Contact forces on a line: energy bounds for AABBC with masses 2 : 4 : 1

Particles on a continuous line, at zero total momentum, have H = Σpᵢ²/2mᵢ − Σgᵢⱼ δ(xᵢ − xⱼ), with ħ = 1, masses m_A = 2, m_B = 4 and m_C = 1, and couplings g_AA = 0, g_AB = 3, g_AC = −1, g_BB = 2 and g_BC = 2. Like particles are bosons. Bound the bottom E of the spectrum of AABBC, and test its stability.

Bounds given as decimals are rounded outwards (lower ones down, upper ones up), and decimal values of ε down. Percentages come from the printed numbers.

Pairs. If the kinetic energy is shared out as Σaᵢⱼpᵢⱼ², with pᵢⱼ conjugate to xᵢ − xⱼ, each attractive pair contributes at least −g²/4a. With μ the reduced mass, the naive a = 1/(8μ) drops the pairs' overall motion, and Hall and Post's a = (mᵢ + mⱼ)/(2μΣm) does not. Their optimized version also mixes spectators' momenta into each pᵢⱼ (particles are numbered alphabetically). Percentages are gaps to the best upper bound, relative to its size.
The attractive pairs AB, BB and BC get a = (3/32, 1/16, 5/32) and E ≥ 4 × (−24) − 16 + 2 × (−32/5) = −624/5 (192%), or a = (9/52, 2/13, 25/104) and E ≥ 4 × (−13) − 13/2 + 2 × (−104/25) = −3341/50 (56%). With p₁₃ = (p₁ − p₃)/2 − (75/314)p₂ − (45/314)p₄ − (33/157)p₅, p₃₄ = (p₃ − p₄)/2 and p₃₅ = (p₃ − p₅)/2 + (262/615)(p₁ + p₂) + (503/1230)p₄, the shares can be a = (0.22860, 0.12864, 0.30237), rounded down, and E ≥ −53.76 (26%).

Orderings. Cut space into the orderings of the particles, and split each contact's g into shares y and y′ for the two orderings that meet there. In one ordering, give the particles numbers u that step up by y from left to right. Completing the squares |∂ᵢΨ + 2mᵢuᵢΨ|², with Σmu shifted to 0, absorbs those shares and leaves the energy ε = −2[Σmu² − (Σmu)²/Σm], so E ≥ min ε. One choice is y = g/2. Another is Barta's, 2mᵢuᵢ = −∂ᵢ ln ψ for ψ = exp(−Σκᵢⱼ|xᵢ − xⱼ|) with κ = μg, and then ε is ψ's local energy. Mirror images are counted together.
Here κ = 0 (AA), 4 (AB), −2/3 (AC), 4 (BB) and 8/5 (BC).
ordering | ε for y = g/2 | 2mu from ψ | its ε
AABBC | −34 | −22/3, −22/3, 12/5, 52/5, 28/15 | −42.88
AABCB | −658/13 | −22/3, −22/3, 12/5, −4/3, 68/5 | −51.62
AACBB | −154/13 | −22/3, −22/3, −68/15, 28/5, 68/5 | −64.21
ABABC | −1074/13 | −22/3, −28/5, 2/3, 52/5, 28/15 | −32.74
ABACB | −514/13 | −22/3, −28/5, 2/3, −4/3, 68/5 | −41.49
ABBAC | −522/13 | −22/3, −28/5, 12/5, 26/3, 28/15 | −38.61
ABBCA | −370/13 | −22/3, −28/5, 12/5, 16/5, 22/3 | −36.65
ABCAB | −474/13 | −22/3, −28/5, 0, −2/3, 68/5 | −40.60
ABCBA | −66 | −22/3, −28/5, 0, 28/5, 22/3 | −34.73
ACABB | −258/13 | −22/3, −16/5, −26/3, 28/5, 68/5 | −64.39
ACBAB | −58 | −22/3, −16/5, −12/5, −2/3, 68/5 | −42.52
BAABC | −618/13 | −68/5, 2/3, 2/3, 52/5, 28/15 | −38.61
BAACB | −226/13 | −68/5, 2/3, 2/3, −4/3, 68/5 | −47.36
BABAC | −954/13 | −68/5, 2/3, 12/5, 26/3, 28/15 | −44.48
BACAB | −18 | −68/5, 2/3, 0, −2/3, 68/5 | −46.47
BBAAC | −346/13 | −68/5, −28/5, 26/3, 26/3, 28/15 | −66.34
Halving is limited by ABABC, where u = (0, 3/2, 3, 9/2, 11/2) and E ≥ −2[553/4 − (71/2)²/13] = −1074/13 (93%). Barta's choice is limited by BBAAC, and gives E ≥ −66.34 (55%).

Best shares. Maximizing min ε, with y + y′ ≥ g at each contact, is a convex problem, whose solution is rounded here. The last column compares its multipliers with the orderings' probabilities in the best one-term trial state, each rounded so that they add up to 1.
ordering | y | ε | probability
AABBC | 0, 2.079, 1, 0.03 | −43.04 | 0.133 / 0.137
AABCB | 0, 1.794, −0.499, 1.97 | −43.07 | 0.027 / 0.022
AACBB | 0, −0.625, 2.499, 1 | −43.06 | 0.021 / 0.017
ABABC | 1.372, 0.921, 1.294, −0.184 | −43.08 | 0.132 / 0.146
ABACB | 1.181, 1.206, −0.971, 2.184 | −43.06 | 0.025 / 0.024
ABBAC | 1.601, 1, 1.706, −1.167 | −43.05 | 0.180 / 0.190
ABBCA | 1.578, 1, 1.31, 0.167 | −43.07 | 0.046 / 0.051
ABCAB | 1.256, 0.866, −0.029, 1.586 | −43.05 | 0.022 / 0.022
ABCBA | 1.414, 0.69, 0.69, 1.414 | −43.04 | 0.018 / 0.018
ACABB | 0.019, −0.375, 2.227, 1 | −43.08 | 0.028 / 0.025
ACBAB | 0.128, 1.134, 0.773, 1.422 | −43.04 | 0.030 / 0.031
BAABC | 1.628, 0, 1.539, −0.307 | −43.07 | 0.084 / 0.088
BAACB | 1.819, 0, −0.895, 2.307 | −43.05 | 0.015 / 0.014
BABAC | 1.399, 0.831, 1.461, −1.128 | −43.05 | 0.119 / 0.114
BACAB | 1.744, −0.105, −0.105, 1.744 | −43.07 | 0.007 / 0.007
BBAAC | 1, 2.169, 0, −1.019 | −43.06 | 0.113 / 0.094
So E ≥ −43.08, and with six decimals in y, E ≥ −43.06 (0.84%, 0.1 s).

Upper bounds. The state exp(−Σ c × gap between neighbours) is continuous if each rate c depends only on the two groups that the gap separates, and an ordering then has weight Π1/c, as does its mirror image.
Barta's ψ has c = 22/3 (A|ABBC), 68/5 (B|AABC), 28/15 (C|AABB), 44/3 (AA|BBC), 194/15 (AB|ABC), 158/15 (AC|ABB), 96/5 (BB|AAC) and 184/15 (BC|AAB), and the weighted mean of its unrounded ε gives E ≤ −42.13. Rates (7.8, 13, 2.1, 15, 14, 10, 17, 13) give −42.42, and a sum of six such terms gives −42.70 (8.3 s).

Result. The same method bounds the fragments, whose energies are the break-up thresholds. For the whole cluster, −43.06 ≤ E ≤ −42.70. The thresholds obey E(AABB) ≥ −40.66, E(ABBC) ≥ −25.43, E(ABB) + E(AC) ≥ −21.53 and E(AAB) + E(BC) ≥ −13.96, and the rest are no lower than the last, so AABBC is stable by at least 2.0.